H in a trap and in an electric field of 0.1, m = 1: a two-sided bound from Temple's inequality, and the terms that raise the lower bound

An electron moves at distance r from a nucleus of charge 1 fixed at the origin. A harmonic trap of frequency 0.25 is centred on the origin. An electric field of 0.1 is parallel to z. E is the lowest level with angular momentum 1 about the z axis. In atomic units
  H = −∇²/2 + V, with V = −1/r + z/10 + r²/32.
The task is to bound E from both sides, without a basis set. Proved bounds are rounded outwards at each step, starting from unrounded values. The window and the final percentages come from the printed energies, and a number after “at most” is rounded up.

The configurations are |z| ≤ r. The lowest state is unique and has no nodes beyond those that its symmetry forces, so it is χ times a function of r and z, where χ = x + iy. As ∇²χ = 0, ∇²(χf) = χΔf, where Δf = ∇²f + 2∇χ·∇f/χ. Then
  |∇r|² = 1, |∇z|² = 1, ∇r·∇z = z/r, Δr = 4/r, Δz = 0.

Let E₁ be the next level among states of this form, or the start of their continuum if there is none. On these states (H − E)(H − E₁) ≥ 0, as no level lies between. For a trial state with mean ⟨H⟩ < E₁ and variance σ² = ⟨H²⟩ − ⟨H⟩², that gives
  ⟨H⟩ − σ²/(E₁ − ⟨H⟩) ≤ E ≤ ⟨H⟩ (Temple's inequality).
E₁ may be replaced by a proved lower bound that is still above ⟨H⟩, but not by a variational estimate, which is too high. So first bound E₁ from below.

Share the kinetic energy between K = −κ∇²/2 − 1/r and L = −η²∇²/2 + z/10 + r²/32, with κ + η² = 1.
Take K first. This is hydrogen-like, with levels −1/(2κn²), and among all states with this angular momentum about the axis there is one with n = 2 below those with n = 3. So its two lowest levels are at least K₀ = −1/(8κ) and K₁ = −1/(18κ).
Now take L. This is an oscillator with frequencies 0.25η across the axis and 0.25η along it, whose potential is lowest at −0.08. So its two lowest levels are at least L₀ = 0.625η − 0.08 and L₁ = 0.875η − 0.08.
By Weyl's inequality, E₁ is at least K₁ + L₀ and at least K₀ + L₁. Scan η from 0 to 0.95 in steps of 0.05. Some of the results, including the best, are:
  η | K₁ + L₀ | K₀ + L₁
  0 | −0.136 | −0.205
  0.3 | 0.046 | 0.045
  0.6 | 0.208 | 0.249
  0.9 | 0.190 | 0.049
  0.75 | 0.261 | 0.290
The best is η = 0.75, which proves E₁ ≥ 0.290.

So use E₁ ≥ 0.29. Now take ψ = χP exp(−S). For any function g,
  H(χg exp(−S)) = χ(Wg + ∇S·∇g − Δg/2) exp(−S), with W = V + ΔS/2 − |∇S|²/2.
The variance is the mean square of Hψ/ψ − ⟨H⟩, the deviation of the local energy. Each round shows how much of it lies in a few regions, but chooses its term by scanning a fixed list of 18 terms for P and 3 for S, with S limited to three terms in all. A constant in a denominator is tried at two values, and the better is used. Terms are ranked by the lower bound that they give. The best term, one of the next four, the one with the lowest ⟨H⟩ and a few drawn at random are shortlisted and optimized more thoroughly, and the best of them is kept. A large variational calculation, which is no part of the proof, is done first to set the regions and the constants, to measure gains and to judge when to stop.
The tables below are only computed. Those of the shortlists use unrounded values, and leave out near-ties with the best. For each state that is kept, P is optimized again after S is rounded, and ⟨H⟩ and σ² are enclosed by quadrature with rigorous error bounds.

Start with S = 0.96r and P = 1. The local energy is
  W = 0.92/r − 0.4608 + 0.1z + 0.03125r²,
so its mean and variance follow from those of its terms, which are shown rounded:
  term | mean | covariances with the terms so far
  1/r | 0.4800 | 0.07680
  z | 0.000 | 0.0000, 1.628
  r² | 8.138 | −1.302, 0.000, 57.40
Then ⟨H⟩ ≈ 0.23511 and σ² ≤ 0.0625. Temple's correction is at most 0.0625/0.0548 ≤ 1.15, which proves −0.92 ≤ E ≤ 0.2352.

Round 1. Of four regions, which may overlap, those with the most variance are:
  region | probability | share of σ² | mean deviation there
  r < 1.5 | 16% | 39% | 0.22
  r > 4 | 12% | 33% | 0.25
  z > 0.8 | 24% | 27% | 0.14
With S = αr, some shortlisted terms for P have these values of ∇S·∇g − Δg/2:
  g = 1/(10 + r − z): 2/(r(10 + r − z)²) − α/(10 + r − z)² + αz/(r(10 + r − z)²) − 2/(10 + r − z)³ + 2z/(r(10 + r − z)³)
  g = z: αz/r
  g = z²/(5 + r): −1/(5 + r) + 2αz²/(r(5 + r)) + 4z²/(r(5 + r)²) − αz²/(5 + r)² − z²/(5 + r)³
  g = r: α − 2/r
With all the parameters optimized again for each shortlisted term:
  term | its coefficient | ⟨H⟩ | σ² | lower bound
  1/(10 + r − z) in P | −8.8 | 0.1923 | 0.0283 | −0.097
  z in P | −0.21 | 0.1982 | 0.0440 | −0.282
  z²/(5 + r) in P | −0.21 | 0.2353 | 0.0580 | −0.825
  r in P | 1.5 | 0.2134 | 0.0238 | −0.098
  r² in S | 0.10 | 0.2071 | 0.0139 | 0.039
Keep r² in S, although 1/(10 + r − z) in P gives a lower ⟨H⟩. Rounded, S = 0.45r + 0.1r² and P = 1.
Then ⟨H⟩ ≈ 0.20679 and σ² ≤ 0.0140. Temple's correction is at most 0.0140/0.0832 ≤ 0.169, which proves 0.037 ≤ E ≤ 0.2068.

Round 2. Of four regions, which may overlap, those with the most variance are:
  region | probability | share of σ² | mean deviation there
  r > 4 | 6% | 17% | −0.01
  z < −2.5 | 2% | 13% | −0.31
  z > 0.8 | 24% | 44% | 0.15
With S = αr + βr², some shortlisted terms for P have these values of ∇S·∇g − Δg/2:
  g = z/(5 + r): αz/(r(5 + r)) + 2βz/(5 + r) + 3z/(r(5 + r)²) − αz/(5 + r)² − 2βrz/(5 + r)² − z/(5 + r)³
  g = rz: −3z/r + 2αz + 4βrz
With all the parameters optimized again for each shortlisted term:
  term | its coefficient | ⟨H⟩ | σ² | lower bound
  z in S | 0.28 | 0.165300 | 4.08×10⁻⁴ | 0.16203
  z/(5 + r) in P | −1.5 | 0.173020 | 0.00368 | 0.1415
  1/(3 + r + z) in P | −14 | 0.166448 | 0.00184 | 0.1516
  rz in P | −0.046 | 0.178527 | 0.00633 | 0.1218
Keep z in S. Rounded, S = 0.44r + 0.096r² + 0.28z and P = 1.
Then ⟨H⟩ ≈ 0.165327 and σ² ≤ 4.14×10⁻⁴. Temple's correction is at most 4.14×10⁻⁴/0.124 ≤ 0.00334, which proves 0.16198 ≤ E ≤ 0.16533.

Round 3. Of four regions, which may overlap, those with the most variance are:
  region | probability | share of σ² | mean deviation there
  r < 1.5 | 11% | 37% | −0.002
  r > 4 | 10% | 26% | −0.002
  z < −2.5 | 9% | 18% | −0.025
With S = αr + βr² + γz, some shortlisted terms for P have these values of ∇S·∇g − Δg/2:
  g = r: −2/r + α + γz/r + 2βr
  g = z²: −1 + 2αz²/r + 2γz + 4βz²
  g = r²z: −7z + 3αrz + γr² + 2γz² + 6βr²z
With all the parameters optimized again for each shortlisted term:
  term | its coefficient | ⟨H⟩ | σ² | lower bound
  r in P | −0.11 | 0.165266 | 3.41×10⁻⁴ | 0.16253
  z² in P | 0.0048 | 0.165218 | 3.72×10⁻⁴ | 0.16224
  r²z in P | −0.0019 | 0.165142 | 2.87×10⁻⁴ | 0.16284
  z²/(5 + r) in P | 0.034 | 0.165236 | 3.80×10⁻⁴ | 0.16219
  1/(2 + r − z) in P | 0.71 | 0.165015 | 1.12×10⁻⁴ | 0.16412
Keep 1/(2 + r − z) in P. Rounded, S = 0.38r + 0.103r² + 0.314z and P = 1 + 0.7/(2 + r − z).
Then ⟨H⟩ ≈ 0.1650205 and σ² ≤ 1.14×10⁻⁴. Temple's correction is at most 1.14×10⁻⁴/0.124 ≤ 9.20×10⁻⁴, which proves 0.164100 ≤ E ≤ 0.165021.

Round 4. Of four regions, which may overlap, those with the most variance are:
  region | probability | share of σ² | mean deviation there
  r < 1.5 | 10% | 21% | within ±0.0005
  r > 4 | 10% | 24% | −0.002
  z > 0.8 | 9% | 25% | 0.007
With S = αr + βr² + γz, some shortlisted terms for P have these values of ∇S·∇g − Δg/2:
  g = r²: −5 + 2αr + 2γz + 4βr²
  g = z/(5 + r): αz/(r(5 + r)) + γ/(5 + r) + 2βz/(5 + r) + 3z/(r(5 + r)²) − αz/(5 + r)² − γz²/(r(5 + r)²) − 2βrz/(5 + r)² − z/(5 + r)³
  g = rz: −3z/r + 2αz + γr + γz²/r + 4βrz
With all the parameters optimized again for each shortlisted term:
  term | its coefficient | ⟨H⟩ | σ² | lower bound
  1/(3 + r + z) in P | −0.30 | 0.164992 | 8.75×10⁻⁵ | 0.16429
  r² in P | 0.023 | 0.165007 | 8.45×10⁻⁵ | 0.16433
  z/(5 + r) in P | 0.52 | 0.164971 | 5.64×10⁻⁵ | 0.16452
  r in P | 0.084 | 0.165010 | 1.05×10⁻⁴ | 0.16417
  rz in P | −0.0096 | 0.164979 | 6.91×10⁻⁵ | 0.16443
Keep z/(5 + r) in P. Rounded, S = 0.384r + 0.103r² + 0.37z and P = 1 + 0.6/(2 + r − z) + 0.5z/(5 + r).
Then ⟨H⟩ ≈ 0.1649729 and σ² ≤ 5.73×10⁻⁵. Temple's correction is at most 5.73×10⁻⁵/0.125 ≤ 4.59×10⁻⁴, which proves 0.164513 ≤ E ≤ 0.164973.

Round 5. Of four regions, which may overlap, those with the most variance are:
  region | probability | share of σ² | mean deviation there
  r < 1.5 | 10% | 34% | 0.001
  r > 4 | 10% | 33% | 0.003
  z < −2.5 | 10% | 22% | −0.006
With S = αr + βr² + γz, some shortlisted terms for P have these values of ∇S·∇g − Δg/2:
  g = z: αz/r + γ + 2βz
  g = z³/r: −3z/r + 4z³/r³ + 2αz³/r² + 3γz²/r − γz⁴/r³ + 4βz³/r
With all the parameters optimized again for each shortlisted term:
  term | its coefficient | ⟨H⟩ | σ² | lower bound
  r² in P | 0.028 | 0.1649452 | 9.83×10⁻⁶ | 0.164867
  z in P | −0.025 | 0.1649667 | 5.38×10⁻⁵ | 0.164537
  z³/r in P | −0.0019 | 0.1649633 | 5.00×10⁻⁵ | 0.164563
  1/(3 + r + z) in P | 0.33 | 0.1649681 | 4.91×10⁻⁵ | 0.164576
  z² in P | 0.0019 | 0.1649645 | 5.14×10⁻⁵ | 0.164553
Keep r² in P. Rounded, S = 0.436r + 0.118r² + 0.344z and P = 1 + 0.27/(2 + r − z) + 0.45z/(5 + r) + 0.029r².
Then ⟨H⟩ ≈ 0.16494553 and σ² ≤ 1.01×10⁻⁵. Temple's correction is at most 1.01×10⁻⁵/0.125 ≤ 8.08×10⁻⁵, which proves 0.1648647 ≤ E ≤ 0.1649456.
Only five rounds were planned, so stop here.

The window is 8.1×10⁻⁵ wide. The large variational calculation gives E ≈ 0.1649351 and E₁ ≤ 0.476 (computed). So 87% of the window lies below E, and a better bound on E₁ could cut Temple's correction by at most 60%.